A local energy with a node for a linear rotor in an axial field

A linear rotor has H = L² + V with V = −2 cos²θ + 6 cos⁴θ, in units of its rotational constant. E₀ < E₁ < … are its levels with L_z = 1. Bound the excited level E₁.

Bounds are rounded outwards (lower ones down, upper ones up). Gaps and percentages come from the rounded numbers as printed.

Writing ψ = f(θ) sin θ e^(iϕ) turns H into −∇² + V on f, where ∇²f = f″ + 3f′ cot θ, with weight sin³θ, and V gains the constant 2. With c = cos θ ∈ [−1, 1] and the constant 2 included, V = 6c⁴ − 2c² + 2.

Let ξ = P exp(−∫W dθ) have one node in 0 < θ < π. States that vanish at ξ's node form a subspace of codimension one, on which Barta's argument works on each side, so E₁ ≥ inf U with U = Hξ/ξ = V + div W − W² + (2WP′ − ∇²P)/P and div W = W′ + 3W cot θ. W is chosen to cancel the pole, and primes mean d/dθ.

Take P = c and W = 0. Then
  2WP′ − ∇²P = 4c
  V + div W − W² = 6c⁴ − 2c² + 2
  U = 6c⁴ − 2c² + 6
  U − 35/6 = 6c⁴ − 2c² + 1/6 = 6(c² − 1/6)² ≥ 0
so E₁ ≥ 35/6 > 5.833.

Take P = c and W = −(c/2) sin θ. Then
  2WP′ − ∇²P = 5c − c³ = (5 − c²)c
  V + div W − W² = 25c⁴/4 − 19c²/4 + 5/2
  U = 25c⁴/4 − 23c²/4 + 15/2
  U − 37/6 = 25c⁴/4 − 23c²/4 + 4/3 = (25/4)(c² − 23/50)² + 13/1200 ≥ 0
so E₁ ≥ 37/6 > 6.166.

Upper bound. The eigenvalues of H on any two-dimensional subspace, its Ritz values, lie above E₀ and E₁ in turn. Take φ = 1 and the orthogonal χ = c. Matrix elements are taken as (g, Hh) = ∫(g′h′ + Vgh). Averaging over the normalized measure, ⟨cⁿ⁺²⟩/⟨cⁿ⟩ = (n + 1)/(n + 5) and odd moments vanish, so ⟨c²⟩ = 1/5, ⟨c⁴⟩ = 3/35 and ⟨c⁶⟩ = 1/21. Then
  (φ, Hφ) = ⟨6c⁴ − 2c² + 2⟩ = 18/35 − 2/5 + 2 = 74/35
  (φ, Hχ) = ⟨6c⁵ − 2c³ + 2c⟩ = 0
  (χ, Hχ) = ⟨6c⁶ − 2c⁴ + c² + 1⟩ = 2/7 − 6/35 + 1/5 + 1 = 46/35
  ‖χ‖² = ⟨c²⟩ = 1/5
The Ritz values solve (E − 74/35)(E − 46/7) = 0, so E₀ ≤ 74/35 < 2.115 and E₁ ≤ 46/7 < 6.572.

So 6.166 ≤ E₁ ≤ 6.572, a gap of 9.2% of the spacing E₁ − E₀ (4.43). Numerically (uncertified) E₁ ≈ 6.5246. On the same scale the lower bounds 5.833 and 6.166 miss it by 16% and 8.1%, and the upper by 1.1%.